Contact forces on a line: energy bounds for AAB, AAC and AABC with masses 2 : 1 : 2

Particles on a continuous line, at zero total momentum, have H = Σpᵢ²/2mᵢ − Σgᵢⱼ δ(xᵢ − xⱼ), with ħ = 1, masses m_A = 2, m_B = 1 and m_C = 2, and couplings g_AA = 3, g_AB = 2, g_AC = 2 and g_BC = 1. Like particles are bosons. Bound the bottom E of the spectrum of AAB, AAC and AABC, and test its stability.

Bounds given as decimals are rounded outwards (lower ones down, upper ones up), and decimal values of ε down. Percentages come from the printed numbers.

Pairs. If the kinetic energy is shared out as Σaᵢⱼpᵢⱼ², with pᵢⱼ conjugate to xᵢ − xⱼ, each attractive pair contributes at least −g²/4a. With μ the reduced mass, the naive a = 1/[2μ(N − 1)], for N particles, drops the pairs' overall motion, and Hall and Post's a = (mᵢ + mⱼ)/(2μΣm) does not. Their optimized version also mixes spectators' momenta into each pᵢⱼ (particles are numbered alphabetically). Percentages are gaps to the best upper bound, relative to its size.
For AAB, the attractive pairs AA and AB get a = (1/4, 3/8) and E ≥ −9 + 2 × (−8/3) = −43/3 (58%), or a = (2/5, 9/20) and E ≥ −45/8 + 2 × (−20/9) = −725/72 (11%). With p₁₂ = (p₁ − p₂)/2 and p₁₃ = (p₁ − p₃)/2 + (1/4)p₂, the shares can be a = (0.44897, 0.40816), rounded down, and E ≥ −9.912 (9.5%).
For AAC, the attractive pairs AA and AC get a = (1/4, 1/4) and E ≥ −9 + 2 × (−4) = −17 (53%), or a = (1/3, 1/3) and E ≥ −27/4 + 2 × (−3) = −51/4 (15%). With p₁₂ = (p₁ − p₂)/2 and p₁₃ = (p₁ − p₃)/2 + (1/10)p₂, the shares can be a = (0.4062, 0.2929), rounded down, and E ≥ −12.37 (12%).
For AABC, the attractive pairs AA, AB, AC and BC get a = (1/6, 1/4, 1/6, 1/4) and E ≥ −27/2 + 2 × (−4) + 2 × (−6) − 1 = −69/2 (94%), or a = (2/7, 9/28, 2/7, 9/28) and E ≥ −63/8 + 2 × (−28/9) + 2 × (−7/2) − 7/9 = −175/8 (23%). With p₁₂ = (p₁ − p₂)/2, p₁₃ = (p₁ − p₃)/2 + (1/4)(p₂ + p₄), p₁₄ = (p₁ − p₄)/2 + (1/12)(p₂ + p₃) and p₃₄ = (p₃ − p₄)/2 − (2/11)(p₁ + p₂), the shares can be a = (0.3620, 0.3369, 0.2759, 0.1831), rounded down, and E ≥ −20.77 (17%).

Orderings. Cut space into the orderings of the particles, and split each contact's g into shares y and y′ for the two orderings that meet there. In one ordering, give the particles numbers u that step up by y from left to right. Completing the squares |∂ᵢΨ + 2mᵢuᵢΨ|², with Σmu shifted to 0, absorbs those shares and leaves the energy ε = −2[Σmu² − (Σmu)²/Σm], so E ≥ min ε. One choice is y = g/2. Another is Barta's, 2mᵢuᵢ = −∂ᵢ ln ψ for ψ = exp(−Σκᵢⱼ|xᵢ − xⱼ|) with κ = μg, and then ε is ψ's local energy. Mirror images are counted together.
For AAB, κ = 3 (AA) and 4/3 (AB).
ordering | ε for y = g/2 | 2mu from ψ | its ε
AAB | −47/5 | −13/3, 5/3, 8/3 | −161/18
ABA | −8 | −13/3, 0, 13/3 | −169/18
Halving is limited by AAB, where u = (0, 3/2, 5/2) and E ≥ −2[43/4 − (11/2)²/5] = −47/5 (3.9%). Barta's choice is limited by ABA, and gives E ≥ −169/18 (3.7%).
For AAC, κ = 3 (AA) and 2 (AC).
ordering | ε for y = g/2 | 2mu from ψ | its ε
AAC | −38/3 | −5, 1, 4 | −21/2
ACA | −8 | −5, 0, 5 | −25/2
Halving is limited by AAC, where u = (0, 3/2, 5/2) and E ≥ −2[17 − 8²/6] = −38/3 (14%). Barta's choice is limited by ACA, and gives E ≥ −25/2 (13%).
For AABC, κ = 3 (AA), 4/3 (AB), 2 (AC) and 2/3 (BC).
ordering | ε for y = g/2 | 2mu from ψ | its ε
AABC | −138/7 | −19/3, −1/3, 2, 14/3 | −35/2
AACB | −122/7 | −19/3, −1/3, 10/3, 10/3 | −331/18
ABAC | −136/7 | −19/3, −2/3, 7/3, 14/3 | −307/18
ABCA | −90/7 | −19/3, −2/3, 2/3, 19/3 | −367/18
ACAB | −104/7 | −19/3, −2/3, 11/3, 10/3 | −343/18
BAAC | −22 | −10/3, −11/3, 7/3, 14/3 | −283/18
Halving is limited by BAAC, where u = (0, 1, 5/2, 7/2) and E ≥ −2[39 − 14²/7] = −22 (24%). Barta's choice is limited by ABCA, and gives E ≥ −367/18 (15%).

Best shares. Maximizing min ε, with y + y′ ≥ g at each contact, is a convex problem, whose solution is rounded here. The last column compares its multipliers with the orderings' probabilities in the best one-term trial state, each rounded so that they add up to 1. For AAB:
ordering | y | ε | probability
AAB | 1.5, 0.936 | −9.049 | 0.759 / 0.761
ABA | 1.064, 1.064 | −9.057 | 0.241 / 0.239
So E ≥ −9.057, and with six decimals in y, E ≥ −9.05024 (0.0069%, 0.05 s).
For AAC:
ordering | y | ε | probability
AAC | 1.5, 0.822 | −11.09 | 0.692 / 0.709
ACA | 1.178, 1.178 | −11.11 | 0.308 / 0.291
So E ≥ −11.11, and with six decimals in y, E ≥ −11.094 (0.11%, 0.01 s).
For AABC:
ordering | y | ε | probability
AABC | 1.5, 1.053, 0.24 | −17.79 | 0.136 / 0.137
AACB | 1.5, 0.908, 0.76 | −17.80 | 0.204 / 0.198
ABAC | 1.162, 0.947, 0.729 | −17.79 | 0.128 / 0.131
ABCA | 1.183, 0.5, 1.271 | −17.80 | 0.110 / 0.104
ACAB | 1.267, 1.092, 0.817 | −17.79 | 0.195 / 0.190
BAAC | 0.838, 1.5, 0.733 | −17.80 | 0.227 / 0.240
So E ≥ −17.80, and with six decimals in y, E ≥ −17.792 (0.12%, 0.03 s).

Upper bounds. The state exp(−Σ c × gap between neighbours) is continuous if each rate c depends only on the two groups that the gap separates, and an ordering then has weight Π1/c, as does its mirror image.
For AAB, ψ has c = 13/3 (A|AB) and 8/3 (B|AA), and the weighted mean of its ε gives E ≤ −9.049. Rates (4.3, 2.7) give −9.04902, and a sum of six such terms gives −9.04962 (0.08 s).
For AAC, ψ has c = 5 (A|AC) and 4 (C|AA), and the weighted mean of its ε gives E ≤ −155/14. Rates (5, 4.1) give −11.078, and a sum of six such terms gives −11.082 (0.2 s).
For AABC, ψ has c = 19/3 (A|ABC), 10/3 (B|AAC), 14/3 (C|AAB), 20/3 (AA|BC) and 7 (AB|AC), and the weighted mean of its ε gives E ≤ −17.73. Rates (6.2, 3.4, 4.9, 6.7, 7) give −17.760, and a sum of six such terms gives −17.771 (2.8 s).

Result. The same method bounds the fragments, whose energies are the break-up thresholds. For AAB, −9.05024 ≤ E ≤ −9.04962. The thresholds obey E(AA) ≥ −9/2 and E(AB) ≥ −4/3, so AAB is stable by at least 4.5. For AAC, −11.094 ≤ E ≤ −11.082. The thresholds obey E(AA) ≥ −9/2 and E(AC) ≥ −2, so AAC is stable by at least 6.5. For AABC, −17.792 ≤ E ≤ −17.771. The thresholds obey E(AAC) ≥ −11.094, E(AAB) ≥ −9.051, E(BC) + E(AA) ≥ −4.834 and E(ABC) ≥ −4.576, and the rest are no lower than the last, so AABC is stable by at least 6.6.